Two biased qubits with XY exchange, and one mode with transverse coupling

With Pauli matrices X, Y, Z and an untruncated oscillator a, in units of a's quantum,
H = 0.25(X₁ + Z₁ + X₂ + Z₂) − 0.5(X₁X₂ + Y₁Y₂) + a†a + (X₁ + 0.5X₂)(a + a†).
Bound the ground energy E from below, by sums of squares and by constraints on the ground state's moments.

Bounds are rounded outwards (lower ones down, upper ones up). Gaps and percentages come from the printed numbers.

H is real. A Ritz state with up to 16 quanta gives E ≤ −3.30053246, which is S ≈ 2.06 below the uncoupled level at −1.241. Dropping the square A†A with A = X₁ + 0.5X₂ + a leaves −1.25 + 0.25(X₁ + Z₁ + X₂ + Z₂) − 1.5X₁X₂ − 0.5Y₁Y₂, so E ≥ −3.4691, a gap of 0.082 S.

Any other squares A†A may be dropped too, if what remains acts on the qubits alone. Letting A combine a, a† and qubit operators of the same symmetry gives −3.3140, closing 92% of that gap. Further terms in A, the best pair first, with the runners-up in brackets:
X₁a and X₁a†: −3.300601, 99.96% closed (in their place, the pair with X₂a would reach about −3.302375 and that with Y₁Y₂a −3.308628).

Pruned and rounded, such a certificate is H = R + Σ Qᵢⱼvᵢ†vⱼ, with Q positive semidefinite and given by its lower triangle:
v = (1, X₁, Z₁, X₁X₂, Z₁Z₂, a, a†, X₁a, X₁a†),
Q = [1.005; 0, 0.001; 0.092, 0, 0.01; 0.502, 0, 0.046, 0.252; 0.162, 0, 0.015, 0.081, 0.027; −0.5, 0, −0.046, −0.25, −0.081, 0.25; 0.5, 0, 0.046, 0.25, 0.081, −0.249, 0.25; 0.5, 0, 0.046, 0.25, 0.081, −0.249, 0.249, 0.25; 0.5, 0, 0.046, 0.25, 0.081, −0.249, 0.249, 0.249, 0.25].
Expanding reproduces H's terms with oscillators, for example:
X₁a: 0.5 + 0.5 = 1
X₂a: 0.25 + 0.25 = 0.5
a†a: 0.25 + 0.25 + 0.25 + 0.25 = 1
a: −0.5 + 0.5 = 0
iY₁a: 0.046 − 0.046 = 0
Z₁a: −0.046 + 0.046 = 0
X₁X₂a: −0.25 + 0.25 = 0
iY₁Z₂a: 0.081 − 0.081 = 0
Z₁Z₂a: −0.081 + 0.081 = 0
a²: −0.249 + 0.249 = 0
What remains is R = −1.795 − 0.248X₁ + 0.066Z₁ + 0.25X₂ + 0.22Z₂ − 1.504X₁X₂ − 0.338Y₁Y₂ − 0.324Z₁Z₂, whose lowest eigenvalue gives E ≥ −3.321. This short version closes 88% of the first gap.

Allowing every A that is linear in the oscillator is the same as minimizing ⟨H⟩ over moments of degree 2 with all ⟨A†A⟩ ≥ 0, and gives −3.3005335. An eigenstate also has ⟨[H, O]⟩ = 0.
A ground state has ⟨O†[H, O]⟩ ≥ 0 as well, since O cannot lower its energy. One case limits the fourth moment:
O = a²: ⟨2X₁a†²a + X₂a†²a + 2a†²a²⟩ ≤ 0.

In the table O runs over the products whose commutator fits the degree, and ⟨Oᵢ†[H, Oⱼ]⟩ is a positive matrix. A row keeps the bound from a subset of its constraints if that came out higher.
constraints | moments | lower bound | gap/S | time
degree 2: squares | 51 | −3.3005335 | 5.0e-7 | 20 ms
and [H, O] | 51 | −3.30053266 | 9.7e-8 | 30 ms
and O†[H, O] | 51 | −3.30053262 | 7.8e-8 | 60 ms
degree 4: squares alone | 125 | −3.3005335 | 5.0e-7 | 50 ms
and O†[H, O] for O = a² | 125 | −3.3005335 | 5.0e-7 | 70 ms
and [H, O] | 125 | −3.30053263 | 8.3e-8 | 90 ms
and O†[H, O] | 125 | −3.30053262* | 7.8e-8 | 0.4 s
*Proved, but the solver was too inaccurate to tell whether these constraints give more.
Squares of degree 4 alone gain nothing, as their quartic terms cannot cancel. The solver's residuals are bounded with the ground state's ‖aᵏψ‖ ≤ 1.5ᵏ, which follows from taking those powers for O. Maximizing ⟨H⟩ under the last row's constraints gives E ≤ −3.300473 with no trial state.

With ⟨H⟩ held below the Ritz bound, the sixth row encloses these moments of the equal mixture of ground states:
moment | first row's optimum (uncertified) | proved
⟨X₁⟩ | −0.991 | [−0.9906, −0.9905]
⟨Z₁⟩ | −0.069 | [−0.0693, −0.0692]
⟨X₂⟩ | −0.987 | [−0.9866, −0.9865]
⟨Z₂⟩ | −0.113 | [−0.1128, −0.1127]
⟨X₁X₂⟩ | 0.990 | [0.9896, 0.9897]
⟨Y₁Y₂⟩ | 0.109 | [0.1094, 0.1095]
⟨X₁a⟩ | −1.473 | [−1.4731, −1.4730]
⟨X₂a⟩ | −1.468 | [−1.4676, −1.4675]
⟨a²⟩ | 2.207 | [2.2068, 2.2069]